A sum of squares for the XY model on a wheel with five spokes

Each site has a spin ½ with Pauli matrices X, Y, Z, and a string is a product of these. Enclose the lowest eigenvalue E₀ of
  H = −X₁X₂ − X₁X₅ − X₁X₆ − X₂X₃ − X₂X₆ − X₃X₄ − X₃X₆ − X₄X₅ − X₄X₆ − X₅X₆ − 2Y₁Y₂ − 2Y₁Y₅ − 2Y₁Y₆ − 2Y₂Y₃ − 2Y₂Y₆ − 2Y₃Y₄ − 2Y₃Y₆ − 2Y₄Y₅ − 2Y₄Y₆ − 2Y₅Y₆

Bounds are rounded outwards (lower ones down, upper ones up). Unless stated otherwise, percentages come from the rounded numbers as printed.

Giving each term its own lowest eigenvalue, E₀ ≥ −30. The aim is to write the energy as a constant plus squares A†A, whose means cannot be negative. H is unchanged by the site permutations (1 2 3 4 5) and (1 2)(3 5). Average the ground state over the group that these generate, and write ≃ between operators that then have equal means. Then H ≃ −5X₁X₂ − 5X₁X₆ − 10Y₁Y₂ − 10Y₁Y₆. In A†A, two strings with real coefficients leave a cross term only if they commute, and a relative factor i reverses that. Take
  A₁ = 2 − 6X₂X₃ + X₂X₆ + 5iX₂Z₃Y₄
    A₁†A₁ = 66 − 24X₂X₃ + 4X₂X₆ − 12X₃X₆ − 60Y₃Y₄ ≃ 66 − 24X₁X₂ − 8X₁X₆ − 60Y₁Y₂
  A₂ = 8 − X₁X₆ − X₄X₅ − 2X₅X₆ − 7Y₄Y₆
    A₂² = 119 − 16X₁X₆ − 16X₄X₅ − 32X₅X₆ − 112Y₄Y₆ + 2X₁X₄X₅X₆ + 4X₁X₅ + 4X₄X₆ ≃ 119 − 44X₁X₆ − 12X₁X₂ − 112Y₁Y₆ + 2X₁X₂X₃X₆
Let W = 2A₁†A₁ + A₂², and compare it with the energy term by term:
operator | coefficient in W | in 12H
X₁X₂ | 2·(−24) − 12 = −60 | −60
X₁X₆ | 2·(−8) − 44 = −60 | −60
Y₁Y₂ | 2·(−60) = −120 | −120
Y₁Y₆ | −112 | −120
X₁X₂X₃X₆ | 2 | 0
1 | 2·66 + 119 = 251 | 0
So 12H ≃ W − 251 − 8Y₁Y₆ − 2X₁X₂X₃X₆. As ⟨W⟩ ≥ 0 and no string's mean exceeds 1 in size, E₀ ≥ (−251 − 8 − 2)/12 = −87/4 = −21.75.

For an upper bound, take these blocks side by side (unnormalized, with Z = 1 on ↑):
  −5i|↑↑↑⟩ + 6|↑↑↓⟩ + 6|↑↓↑⟩ + 7i|↑↓↓⟩ + 7|↓↑↑⟩ + 6i|↓↑↓⟩ + 6i|↓↓↑⟩ − 5|↓↓↓⟩ on sites 1, 2 and 5, with ⟨X₁⟩ = ⟨X₂⟩ = ⟨X₅⟩ = 0, ⟨Y₁⟩ = 71/73, ⟨Y₂⟩ = ⟨Y₅⟩ = ⟨Y₁Y₂⟩ = ⟨Y₁Y₅⟩ = 72/73, ⟨X₁X₂⟩ = ⟨X₁X₅⟩ = 12/73
  −4i|↑↑↑⟩ + 5|↑↑↓⟩ + 5|↑↓↑⟩ + 5i|↑↓↓⟩ + 5|↓↑↑⟩ + 5i|↓↑↓⟩ + 5i|↓↓↑⟩ − 4|↓↓↓⟩ on sites 3, 4 and 6, with ⟨X₃⟩ = ⟨X₄⟩ = ⟨X₆⟩ = 0, ⟨Y₃⟩ = ⟨Y₄⟩ = ⟨Y₆⟩ = ⟨Y₃Y₄⟩ = ⟨Y₃Y₆⟩ = ⟨Y₄Y₆⟩ = 90/91, ⟨X₃X₄⟩ = ⟨X₃X₆⟩ = ⟨X₄X₆⟩ = 10/91
A term's mean is the product of its parts' means in the blocks. This gives ⟨H⟩ = −12/73 − 12/73 − 10/91 − 10/91 − 10/91 − 2·(72/73) − 2·(72/73) − 2·(71/73)·(90/91) − 2·(72/73)·(90/91) − 2·(72/73)·(90/91) − 2·(90/91) − 2·(90/91) − 2·(90/91)·(72/73) − 2·(90/91) − 2·(72/73)·(90/91) ≤ −20.2652.

Hence −21.75 ≤ E₀ ≤ −20.2652, a gap of 7.3% of the trial energy's depth below the spectrum's mean (at 0). Numerically (uncertified) E₀ ≈ −20.7583, so the lower bound has 67% of the slack. Of the unrounded lower bound's slack in the ground state, in shares rounded to add up, the squares in turn hold 44%, 39%, and the leftover terms 17%.